Two coupled potential curves

(a) A particle on the line with two internal states has H = −d²/dx² + [[V₁, C], [C, V₂]] (ħ²/2m = 1), with V₁ = 4x² + x, V₂ = x² − 4x + 2 and C = 5. Enclose its lowest energy E₀.
(b) As in (a), with V₁ = 4x² + 2x.

Bounds are rounded outwards (lower ones down, upper ones up). Gaps and percentages come from the rounded numbers as printed.

(a) Each channel obeys −d²/dx² ≥ W′ − W² with a W of its own. So with Uᵢ = Vᵢ + Wᵢ′ − Wᵢ², H ≥ E if U₁ > E and (U₁ − E)(U₂ − E) ≥ C² everywhere.

The uncoupled oscillators' W₁ = 2x + 1/4 and W₂ = x − 2 give the constants 31/16 and −1, so E₀ ≥ 15/32 − √((47/32)² + 25) > −4.743.

Take W₁ = W₂ = x/2, and E = −19/5. Then
  U₁ − E = 15x²/4 + x + 43/10 = (15/4)(x + 2/15)² + 127/30
  U₂ − E = 3x²/4 − 4x + 63/10
  (U₁ − E)(U₂ − E) − C² = 45x⁴/16 − 57x³/4 + 457x²/20 − 109x/10 + 209/100 = (x − 1/3)²[(45/16)(x − 11/5)² + 27/40] + 201/400
so E₀ ≥ −19/5 = −3.8.

Take W₁ = 3x/2 − 1/2 and W₂ = 2x/3 − 2/3, and E = −33/10. Then
  U₁ − E = 7x²/4 + 5x/2 + 91/20 = (7/4)(x + 5/7)² + 128/35
  U₂ − E = 5x²/9 − 28x/9 + 497/90
  (U₁ − E)(U₂ − E) − C² = 35x⁴/36 − 73x³/18 + 1589x²/360 − 7x/20 + 227/1800 = (35/36)(x² − 73x/35 + 1/12)² + (17/756)(x − 91/340)² + 8107/68850
so E₀ ≥ −33/10 = −3.3.

Upper bound. Put exp(−a(x − bᵢ)²/2) in channel i, with overlap exp(−a(b₁ − b₂)²/4). For a = 1, b₁ = 1/3 and b₂ = 1, the channels' energies are 1/2 + 2 + 7/9 = 59/18 and 1/2 + 1/2 − 1 = 0, and their coupling is 5e^(−1/9). So E₀ ≤ 59/36 − √((59/36)² + 25e^(−2/9)) < −3.126.

So −3.300 ≤ E₀ ≤ −3.126, a gap of 17% of the height above the lower adiabatic curve's minimum (1.04). Numerically (uncertified) E₀ ≈ −3.1857. On the same scale the lower bounds −4.743, −3.800 and −3.300 miss it by 150%, 59% and 11%, and the upper by 5.7%.

(b) The uncoupled oscillators' W₁ = 2x + 1/2 and W₂ = x − 2 give the constants 7/4 and −1, so E₀ ≥ 3/8 − √((11/8)² + 25) = 3/8 − √1721/8 > −4.811.

Take W₁ = W₂ = x/2, and E = −15/4. Then
  U₁ − E = 15x²/4 + 2x + 17/4 = (15/4)(x + 4/15)² + 239/60
  U₂ − E = 3x²/4 − 4x + 25/4
  (U₁ − E)(U₂ − E) − C² = 45x⁴/16 − 27x³/2 + 149x²/8 − 9x/2 + 25/16 = (x − 7/3)²[(45/16)(x − 1/15)² + 631/3120] + (841/624)(x − 47/87)²
so E₀ ≥ −15/4 = −3.75.

Take W₁ = 3x/2 − 3/8 and W₂ = x/2 − 1/2, and E = −13/4. Then
  U₁ − E = 7x²/4 + 25x/8 + 295/64 = (7/4)(x + 25/28)² + 45/14
  U₂ − E = 3x²/4 − 7x/2 + 11/2
  (U₁ − E)(U₂ − E) − C² = 21x⁴/16 − 121x³/32 + 549x²/256 + 135x/128 + 45/128 = (21/16)(x² − 121x/84 − 1/3)² + (79/1536)(x − 2)² + 877x²/3584
so E₀ ≥ −13/4 = −3.25.

For a = 1, b₁ = 1/4 and b₂ = 1, the channels' energies are 1/2 + 2 + 3/4 = 13/4 and 1/2 + 1/2 − 1 = 0, and their coupling is 5e^(−9/64). So E₀ ≤ 13/8 − √((13/8)² + 25e^(−9/32)) < −3.013.

So −3.250 ≤ E₀ ≤ −3.013, a gap of 23% of the height above the lower adiabatic curve's minimum (1.04). Numerically (uncertified) E₀ ≈ −3.0808. On the same scale the lower bounds −4.811, −3.750 and −3.250 miss it by 166%, 64% and 16%, and the upper by 6.5%.